Lowest level of an undecomino with free and repulsive walls

· A · ·
B C D E
F G H I
J · · K

In the union of these 11 unit squares, a particle has the energy ∫|∇ψ|² + ∮αψ², so that ∂ψ/∂n + αψ = 0 on the boundary. Here α = 0.5 along the top of B, the left of K and the right of EIK; and α = 0 (free, or Neumann) on every other wall. Bound the lowest eigenvalue λ, in the continuum. Also bound s = ∫ψ² over the walls with α = 0.5, for the normalized ground state.

Bounds are rounded outwards (lower ones down, upper ones up). Gaps and the bounds on s come from the printed numbers.

A constant ψ gives λ ≤ (0.5×5)/11 = 5/22. Along a straight run of squares, the energy per unit probability is at least the lowest level of an interval with the same length and end coefficients.

direction | runs | length | α at the ends | level ≥
along x | A, J | 1 | 0, 0 | 0
along x | BCDE, FGHI | 4 | 0, 0.5 | 0.0724
along x | K | 1 | 0.5, 0.5 | 0.9219
along y | ACG, EIK | 3 | 0, 0 | 0
along y | BFJ | 3 | 0, 0.5 | 0.1085
along y | DH | 2 | 0, 0 | 0

No square's two runs are cheaper than A's, so slicing gives only λ ≥ 0.

From above, try a piecewise bilinear ψ with these corner values:

 · 16 16  ·  ·
12 14 15 11  8
17 16 14 11  7
19 18 14  8  6
20 20  ·  4  5

Summed over A to K, ∫|∇ψ|² = (16 + 84 + 12 + 76 + 76 + 30 + 64 + 144 + 82 + 16 + 48)/6 = 108 and ∫ψ² = (8380 + 7872 + 7836 + 5890 + 3118 + 11040 + 8680 + 5040 + 2344 + 13348 + 1212)/36 = 6230/3. The integral of ψ² is 1007/3 where α = 0.5. So λ ≤ 331/2492 ≤ 0.1329.

Hersch's method gives each shared edge its own number p, and adds p∫ψ² over that edge to the energy on one side and −p∫ψ² on the other, which changes nothing in total. Each square then separates into intervals with these Robin coefficients at their ends (α at walls), and λ is at least the lowest square's level. The table gives each interval's two coefficients and its ground state, with rounded constants and coordinates measured within the square, and adds up the exact levels, each rounded down.

square | x ends: ground state | y ends: ground state | level ≥
A | (0, 0): 1 | (0.125, 0): cos(0.346(1−y)) | 0.1199
B | (0, −0.126): cosh(0.363x) | (−0.146, 0.5): cos(0.501y + 0.28) | −0.1315 + 0.2508 = 0.1193
C | (0.126, 0.2): cos(0.562x − 0.22) | (−0.067, −0.125): cosh(0.443y − 0.15) | 0.3161 − 0.1961 = 0.1200
D | (−0.2, 0.326): cos(0.242x + 0.69) | (0.063, 0): cos(0.248(1−y)) | 0.0583 + 0.0616 = 0.1199
E | (−0.326, 0.5): sin(0.102(1−x) + 0.20) | (0.114, 0): cos(0.331(1−y)) | 0.0103 + 0.1097 = 0.1200
F | (0, 0.122): cos(0.342x) | (−0.125, 0.146): sin(0.0523(1−y) + 0.34) | 0.1171 + 0.0027 = 0.1198
G | (−0.122, 0.202): cos(0.232x + 0.48) | (0, 0.067): cos(0.256y) | 0.0539 + 0.0655 = 0.1194
H | (−0.202, 0.508): cos(0.429x + 0.44) | (0, −0.063): cosh(0.254y) | 0.1843 − 0.0644 = 0.1199
I | (−0.508, 0.5): cosh(0.513(1−x) + 2.2) | (0.639, −0.114): cos(0.619y − 0.80) | −0.2627 + 0.3832 = 0.1205
J | (0, 0): 1 | (0, 0.125): cos(0.346y) | 0.1199
K | (0.5, 0.5): cos(0.960x − 0.48) | (0, −0.639): cosh(0.895y) | 0.9219 − 0.8012 = 0.1207

Hence λ ≥ 0.1193, set by B. Subdividing tightens this. Each row below uses the optimal p on its grid for the lower bound, and Rayleigh–Ritz with piecewise biquadratic functions for the upper one. Graded parts grow as 1:3:5:… from both ends.

parts per side | numbers p | functions | lower | upper | gap/upper | time
1 | 13 | 63 | 0.1199 | 0.1259 | 4.8% | 10 ms
2 equal | 70 | 213 | 0.1225 | 0.1252 | 2.2% | 20 ms
4 graded | 316 | 777 | 0.12400 | 0.12476 | 0.61% | 40 ms
8 graded | 1336 | 2961 | 0.12448 | 0.12469 | 0.17% | 0.1 s
16 graded | 5488 | 11553 | 0.124623 | 0.124676 | 0.043% | 0.7 s

If α = 0.5 is changed to β, the old ground state shows that the new level is at most 0.124676 + (β − 0.5)s.

β | lower | upper | hence
0.25 | 0.079735 | 0.079773 | s ≤ 0.180
0.45 | 0.11712 | 0.11721 | s ≤ 0.152
0.55 | 0.13149 | 0.13160 | s ≥ 0.136
0.75 | 0.15479 | 0.15495 | s ≥ 0.120

The best biquadratic trial state has s = 0.144, with 51.3% along the top of B, 39.1% along the right of EIK and 9.6% along the left of K.